Quantum Max Cut on a graph with 7 vertices and 14 edges

On 7 qubits, hᵢⱼ = (1 − SWAPᵢⱼ)/2 projects on a singlet. Bound the top eigenvalue λ of Σ hᵢⱼ over the 14 edges 1–2, 1–7, 2–3, 2–4, 2–5, 3–4, 3–5, 3–6, 4–5, 4–6, 4–7, 5–6, 5–7, 6–7.

Bounds are rounded outwards (lower ones down, upper ones up). Percentages come from the printed bounds, and the share of λ that the matching achieves is rounded down.

Any state's score bounds λ from below. A maximum cut, {1,4,5,6} | {2,3,7}, misses 2–3, 4–5, 4–6, 5–6, and scores 10/2 as a product state. Singlets on the matching 2–5, 3–6, 4–7 leave 1/4 on the other edges, and score 3 + 11/4 = 5.75.

From above, a star of d edges has Σh ≤ (d+1)/2, so the positive parts of 2⟨h⟩ − 1 form a fractional matching. Its dual, yᵢ + yⱼ ≥ 1 with y = 1/2 on every vertex, gives λ ≤ (14 + 3.5)/2 = 8.75.

Squares of Hermitian operators are nonnegative, and expand by h² = h and {hᵢⱼ, hᵢₖ} = (hᵢⱼ + hᵢₖ − hⱼₖ)/2. Images are under the 4 symmetries generated by (4 5) and (2 7)(3 6).
  (3 − 2(h₁₂ + h₁₇))² = 9 − 6(h₁₂ + h₁₇) − 2h₂₇, weight 14
  (9 − 4(h₁₂ + h₂₃ + h₂₄ + h₂₅))² = 81 − 32(h₁₂ + h₂₃ + h₂₄ + h₂₅) − 8(h₁₃ + h₁₄ + h₁₅ + h₃₄ + h₃₅ + h₄₅), weight 4, 2 images
  (2 − (h₂₃ + h₃₄ + h₃₅ + h₃₆))² = 4 − 1.5(h₂₃ + h₃₄ + h₃₅ + h₃₆) − 0.5(h₂₄ + h₂₅ + h₂₆ + h₄₅ + h₄₆ + h₅₆), weight 33, 2 images
  (8 − 3(h₂₄ + h₄₇) − 4(h₃₄ + h₄₆) − 5h₄₅)² = 64 − 15(h₂₄ + h₄₇) − 18(h₃₄ + h₄₆) − 20h₄₅ − 6(h₂₃ + h₂₆ + h₃₇ + h₆₇) − 7.5(h₂₅ + h₅₇) − 4.5h₂₇ − 10(h₃₅ + h₅₆) − 8h₃₆, weight 3, 2 images
  (3 − 2(h₃₄ + h₃₆ + h₄₆))² = 9 − 6(h₃₄ + h₃₆ + h₄₆), weight 5, 2 images
The weighted sum is ≥ 0, with constant 14×9 + 2×4×81 + 2×33×4 + 2×3×64 + 2×5×9 = 1512. Dropping non-edges, each coefficient of −h should reach 212:
  1–2, 1–7: 14×6 + 4×32 = 212
  2–3, 6–7: 4×32 + 33×1.5 + 2×3×6 = 213.5
  2–4, 2–5, 4–7, 5–7: 4×32 + 33×0.5 + 3×15 + 3×7.5 = 212
  3–4, 3–5, 4–6, 5–6: 4×8 + 33×1.5 + 33×0.5 + 3×18 + 3×10 + 5×6 = 212
  3–6: 2×33×1.5 + 2×3×8 + 2×5×6 = 207, short by 5
  4–5: 2×4×8 + 2×33×0.5 + 2×3×20 = 217
Since h ≤ 1, λ ≤ (1512 + 5)/212 < 7.1557.

Diagonalization certifies 6.63412 ≤ λ ≤ 6.63413. Measured from the lower end, the stars are 32% off and these squares 7.9%. At level k of a hierarchy, a semidefinite program finds the best sum of squares of degree-k polynomials in Paulis or swaps:
  Pauli level 1 (10 moments): λ ≤ 8.5991, 30% off
  swap level 1 (47 moments): λ ≤ 6.7695, 2.0% off
  Pauli level 2 (47 moments): λ ≤ 6.7291, 1.4% off
  swap level 2 (81 moments, 0.5 s): λ ≤ 6.63413, <0.001% off

Uncertified ⟨h⟩ at swap level 1 (in brackets, the top eigenstate), for one edge of each symmetry class: 0.70 (0.63) on 1–2, 0.34 (0.38) on 2–3, 0.54 (0.64) on 2–4, 0.42 (0.28) on 3–4, 0.60 (0.93) on 3–6, 0.21 (0.00) on 4–5. The relaxation puts 7.792 on the 21 pairs within {1…7}, where a total spin ≥ 1/2 allows (7 − 1)(7 + 3)/8 = 7.5. That constraint alone gives 6.6527, closing 86% of the gap.

Total spin 7/2 scores 0. For each lower total spin S, the top eigenvalue, and its bound from swap level 1 with ⟨hS²⟩ = S(S+1)⟨h⟩ imposed:
  S = 5/2, irrep [6,1], dimension 7 − 1 = 6: x/2 ≈ 3.196, where x³ − 13x² + 51x − 56 = 0; bound 3.196
  S = 3/2, irrep [5,2], dimension 21 − 7 = 14: 5.372; bound 5.393
  S = 1/2, irrep [4,3], dimension 35 − 21 = 14: x/2 ≈ 6.634, where x⁴ − 41x³ + 622x² − 4139x + 10193 = 0; bound 6.650
Only S = 1/2 has a bound reaching λ.

By the printed squares alone, the matching achieves 5.75/7.1557 ≥ 80.3% of λ.